Ground state of 6 particles with the logarithmic repulsion −ln r on an open cylinder

6 identical classical particles lie on the cylinder ρ = 1, 0 ≤ z ≤ 2 (ρ is the distance from the z axis). Each of the 15 pairs adds v = −ln r, with r the straight-line distance. Enclose the lowest energy E₀ over all configurations.

Bounds, including the cost of any other n, are rounded outwards (lower ones down, upper ones up). Gaps come from the printed bounds.

The tangent in r² at r = 2.19 gives v ≥ −0.28391 − 0.10426r² (rounded outwards). All points lie in a ball of squared radius 2, so Σ_pairs r² ≤ 72, and E₀ ≥ −11.766. A regular 6-gon at ρ = 1 has the distances 1, 1.732, 2. Unrounded, they give v = 0, −0.549, −0.693, so E₀ ≤ −5.37.

The best of 600 numerical descents (point group D3d), with its particles grouped by place on the meridian, and with distances and energies from the unrounded positions:
particles | ρ | z | azimuths φ (°) | nearest r | Σv within
3 | 1 | 0 | 0 120 240 | 1.732 | −1.647918
3 | 1 | 2 | 60 180 300 | 1.732 | −1.647918
Pairs between rows add −7.947476. The total, verified and rounded up, gives E₀ ≤ −11.243312.

Let K(x, x′) = Σ_m K_m(s, s′) cos m(φ − φ′), s being the place on the meridian. If each K_m is a positive semidefinite form in a few functions of s, then Σ_ij K, with i = j included, is a sum of squares. Subtracting it and sharing the one-body terms among the pairs gives E₀ ≥ 15 min [v − 2K(x, x′) + W(x) + W(x′)] with W = −K(x, x)/5. With functions adapted to the trial configuration above, a semidefinite program picks K at sampled positions, and the minimum is then bounded rigorously on small cells that cover all positions. Its dual, the relaxed optimum, is a pair distribution that no configuration need have. The table gives its (uncertified) particle count and mean z in zones cut midway between the rows above. Gaps are relative to 6a|v′(a)| = 6.00, with a = 1.73 the median nearest distance.
functions for m = 0, 1, … | relaxed optimum | lower bound | gap | seconds
3 1 | 3 at ≈0, 3 at 2 | −11.693 | 7.5% | 4.5
3 2 1 | 3 at ≈0, 3 at 2 | −11.243369 | 0.00095% | 5.0

Most of the best kernel's gap of 5.7×10⁻⁵ is lost in passing from sampled positions to whole cells.

The number n of particles with z < 1 is 3 in the trial and 3 in the best kernel's relaxed optimum. Once n is fixed, pairs with two, one or no particles there can have separate minima. For n = 3 a new kernel gives 3 × (−0.741923683) + 9 × (−0.754623364) + 3 × (−0.741990422) ≥ −11.243353. One more kernel is made for n = 0 to 2 together and one for n = 4 to 6 together (13 s in all), and each n takes the best bound from any kernel, the earlier ones included:
n | E, at least
0 | −9.099624
1 | −9.716921
2 | −10.690382
3 | −11.243353
4 | −10.692362
5 | −9.714400
6 | −9.104361
Every ground state thus has n = 3, and any other n costs at least 0.55 more. In all, −11.243353 ≤ E₀ ≤ −11.243312, a gap of 0.00068% against the tangent's 8.7%.